A Delsarte–Yudin test of the axes through an eigenspace embedding of the block graph of a Steiner system S(2, 5, 41) as a ground state of exp(−2r)/r on ℝP⁴⁰

N = 82 undirected axes in ℝ⁴¹ act as classical particles. Two at an angle θ have the distance r = sin θ. The energy E sums exp(−2r)/r over all 3321 pairs, and E₀ is its minimum. The candidate is the axes through the vertices of the block graph of a Steiner system S(2, 5, 41), which is distance-regular with intersection array {45, 20; 1, 25}, projected on the eigenspace −5 of its adjacency matrix and normalized.

Bounds are rounded outwards (lower ones down, upper ones up).

A vertex has 45, 36 others at graph distances 1, 2. The eigenvalue equation for the inner products t_i at distance i reads 45t₁ = −5, 1 + 24t₁ + 20t₂ = −5t₁, so they are −1/9, 1/9. Their squares sum to 2 over all vertices, which confirms the dimension 82/2 = 41. For axes these inner products are squared.

Write exp(−2r)/r as f(t), with t = cos²θ. The zonal polynomials of ℝP⁴⁰ are P₁ = (41t − 1)/40, P₂ = (645t² − 86t + 1)/560, P₃ = (6909t³ − 2115t² + 135t − 1)/4928, … Decimals are calculated from unrounded values, and then rounded.
t | partners n | f | P₁ | P₂ | P₃
1/81 | 81 | 0.13787542 | −1/81 | 1/15309 | 989/13640319
So E/N = ½ Σ n f = 5.583955. The candidate's structure factors S_k = 1 + Σ n P_k are S₁ = 0, S₂ = 190/189, S₃ = 169388/168399, so it's a 1-design. Any configuration's S_k are sums of squares, and for h = Σ c_k P_k,
2E/N = 82c₀ − h(1) + Σ n (f − h) + Σ_(k≥1) c_k S_k.
A bound needs h ≤ f and c₁, c₂, … ≥ 0.

Equality needs h to touch f at the candidate's value of t, tangentially. That takes degree 1, which the design's strength covers. At t = 1/81, f = 0.13787542 and f′ = 0.2085339, so the tangent is h = 0.14038712 + 0.20344771 P₁. The slack f − h = (t − 1/81)² f⁽²⁾(ξ)/2 is nonnegative, like every derivative of f.

Hence E₀/N ≥ (82c₀ − h(1))/2 ≈ (82 × 0.14038712 − 0.3438348)/2. Both slack sums vanish exactly on the candidate, so it is a ground state, and 5.583954 ≤ E₀/N ≤ 5.583955. Newton's products have no negative coefficient on P₁, P₂, …, so the proof works for every f with nonnegative derivatives: the candidate is universally optimal in Cohn and Kumar's sense.